Whole electrons as constraints: H₂SiNH₂⁺ as the Si–N bond stretches, (8e, 8o)

The model geometry is planar C2v, with these bond lengths in Å: Si–N 1.65; N–H1, N–H2 1.02; Si–H3, Si–H4 1.47. Angles: H1–N–Si 124°, H3–Si–N 117°. From there Si–N is set to r = 1.65, 3.3, 4.1 and 5.3 Å, the pieces moving rigidly. At each point H is the Coulomb Hamiltonian of 8 electrons in the 8 active orbitals of a ¹A₁ CASSCF/cc-pVDZ solution, with 8 inner orbitals (5 a₁, 1 b₁, 2 b₂) kept full. This finite model is defined by its integrals in double precision, and its lower bounds say nothing about the continuum.

The active orbitals are rotated to diagonalize their Löwdin population on one side of the bond, A (N, H1 and H2), assigned to A if that exceeds ½, and made natural within each side. At 5.3 Å, A has orbitals 1, 2, 3, 4, 5, 6 and 7 of these (C2v labels), where outer means beyond the valence shells:
1 (a₁): on N; N 2s 75%, N 2p 13%
2 (a₁): σ(N–H); N 2p 69%, H1/H2 1s 26%
3 (b₂): σ(N–H); N 2p 59%, H1/H2 1s 40%
4 (b₁): N 2pπ
5 (a₁): σ*(N–H); H1/H2 1s 52%, N 2s 18%, non-valence 13%
6 (b₂): σ*(N–H); H1/H2 1s 58%, N 2p 37%
7 (a₁): outer
8 (b₁): Si 3pπ

E(r) is H's lowest singlet eigenvalue, in millihartree (mEh) from −345.574 hartree, and the stretching energy is E(5.3 Å) − E(1.65 Å). Do the density-matrix lower bounds share out fractions of an electron, and what does it buy to forbid that?

Energy bounds are rounded outwards (lower ones down, upper ones up). The gaps and percentages that follow come from the printed numbers.

⟨H⟩ is linear in the one- and two-electron density matrices (the moments), so its minimum under conditions that every state obeys is a lower bound, here certified in interval arithmetic. The minimizing moments are called the optimum. With annihilators a, occupations n = a†a and their total N, ⟨B†B⟩ ≥ 0 for any linear combination B of monomials aa (D), a†a† (Q) or a†a (G). For aaa (T1) or a†aa (T2), the three-electron terms cancel in ⟨B†B + BB†⟩ ≥ 0. The moments are spin-invariant, and obey the sum rules ⟨X(N − 8)⟩ = ⟨XS_z⟩ = 0 for X = 1 or a†a.

A count K, meaning a sum of occupations with integer coefficients, has integer eigenvalues, so ⟨(K − j)(K − j − 1)⟩ ≥ 0 for every whole j. This cut is linear in the moments. It says that if ⟨K⟩ has the fractional part f, then K's variance is at least f(1 − f), where G only asks for 0.

Full CI gives a numerically exact trial state Ψ, and a stretching energy of 284.157 mEh. Each lower bound below is followed by its gap to the trial energy, as a share of that. N_A counts the active electrons on A, and is listed by its mean and variance (rounded and uncertified).
r | E ≤ | N_A in Ψ | E ≥ by DQG | its N_A | E ≥ by DQG+T1+T2 | its N_A
1.65 Å | 0.415 | 6.301, 0.701 | −11.51 (4.2%) | 6.300, 0.678 | 0.010 (0.14%) | 6.301, 0.699
3.3 Å | 244.512 | 6.616, 0.264 | 226.92 (6.2%) | 6.609, 0.249 | 243.978 (0.19%) | 6.616, 0.264
4.1 Å | 272.368 | 7.000, 0.000 | 258.05 (5.0%) | 7.000, 0.001 | 272.000 (0.13%) | 7.000, 0.000
5.3 Å | 284.572 | 7.000, 0.000 | 270.91 (4.8%) | 7.000, 0.000 | 284.243 (0.12%) | 7.000, 0.000
At 5.3 Å neither optimum clearly breaks the cut for N_A, but other counts can still be too sharp. (A's number of orbitals is 7 at 5.3 Å but 6 at 1.65 Å and 6 at 3.3 Å, which shifts N_A between rows by itself.)

At 5.3 Å, Ψ has the leading weights |22210001⟩ 0.968, |21111101⟩ 0.0075, |22010201⟩ 0.0045, |20212001⟩ 0.0041 (digits are occupations), and the mean occupations 1.99, 1.98, 1.98, 1.00, 0.02, 0.02, 0.01, 1.00. The DQG optimum has 1.98, 1.97, 1.97, 1.01, 0.03, 0.03, 0.02, 1.00. A search over coefficients 0 and ±1 now adds, at first one at a time, cuts that are violated by over 0.001 (n with no arrow counts both spins). Each line describes the optimum under the cuts above it, only the first few are shown, and a sum marked ≈ was taken before rounding. From DQG, each line's cut is the best of up to six tried.

From DQG, where E ≥ 270.91:
K = n₄↑ + n₇↑ + n₈↑ has the mean 1.0127 and the variance 0.0101, below 0.0127×0.9873 = 0.0125 (in Ψ, 1.0063 and 0.0086). Imposing ⟨(K − 1)(K − 2)⟩ ≥ 0 gives E ≥ 271.02, with 0.8% of the gap closed.
K = n₁↑ + n₄↑ + n₅↓ + n₆↓ + n₈↑ − n₁↓ − n₄↓ − n₅↑ − n₆↑ has the mean 0.5001 and the variance 0.2475, below 0.5001×0.4999 = 0.2500 (in Ψ, 0.5000 and 0.2753). Imposing ⟨K(K − 1)⟩ ≥ 0 gains next to nothing.
K = n₁↑ + n₂↑ + n₃↑ + n₈↑ − n₁↓ − n₂↓ − n₃↓ has the mean 0.5001 and the variance 0.2469, below 0.5001×0.4999 = 0.2500 (in Ψ, 0.5000 and 0.2611). Imposing ⟨K(K − 1)⟩ ≥ 0 gives E ≥ 271.06, with 1.1% of the gap closed so far.

At 3.3 Å, the orbitals are 1 [σ(N–H), a₁], 2 [σ(N–H), b₂], 3 [on N, a₁], 4 [N 2pπ, b₁], 5 [σ*(N–H), b₂], 6 [σ*(N–H), a₁], 7 [Si 3pπ, b₁] and 8 [partly outer, a₁], with the first 6 on A. Ψ has the leading weights |22210010⟩ 0.610, |22110011⟩ 0.346, |22010012⟩ 0.011, |11211110⟩ 0.0034, and the mean occupations 1.98, 1.97, 1.61, 1.00, 0.02, 0.02, 1.00, 0.38. The DQG optimum has 1.98, 1.97, 1.60, 1.00, 0.03, 0.03, 1.00, 0.39.

From DQG, where E ≥ 226.92:
K = n₃↓ + n₄ + n₇ + n₈ has the mean 3.1964 and the variance 0.1552, below 0.1964×0.8036 = 0.1578 (in Ψ, 3.1906 and 0.1577). Imposing ⟨(K − 3)(K − 4)⟩ ≥ 0 gives E ≥ 226.98, with 0.3% of the gap closed.
K = n₁↑ + n₃ + n₈ has the mean 2.9825 and the variance 0.0123, below 0.9825×0.0175 = 0.0172 (in Ψ, 2.9880 and 0.0154). Imposing ⟨(K − 2)(K − 3)⟩ ≥ 0 gives E ≥ 227.04, with 0.7% of the gap closed so far.

The lower bounds after up to 14 such cuts each (at most 12 a round), with the share of each gap that the cut for N_A alone closes, and that all of them close (– if the search found none violated by over 0.001 at the start, or there was no gap):
r | DQG and cuts | N_A alone | all cuts | DQG+T1+T2 and cuts | N_A alone | all cuts
1.65 Å | −11.47 (4.2%) | – | 0.3% | 0.010 (0.14%) | – | –
3.3 Å | 227.06 (6.1%) | – | 0.8% | 243.978 (0.19%) | – | –
4.1 Å | 258.25 (5.0%) | – | 1.4% | 272.000 (0.13%) | – | –
5.3 Å | 271.13 (4.7%) | – | 1.6% | 284.243 (0.12%) | – | –

At 5.3 Å, DQG with cuts (12 s, the whole search included) is still looser than DQG+T1+T2 without (4.0 s). In this orbital space the stretching energy is at least 270.91 − 0.415 = 270.495 mEh by DQG, and at least 284.243 − 0.415 = 283.828 by DQG+T1+T2.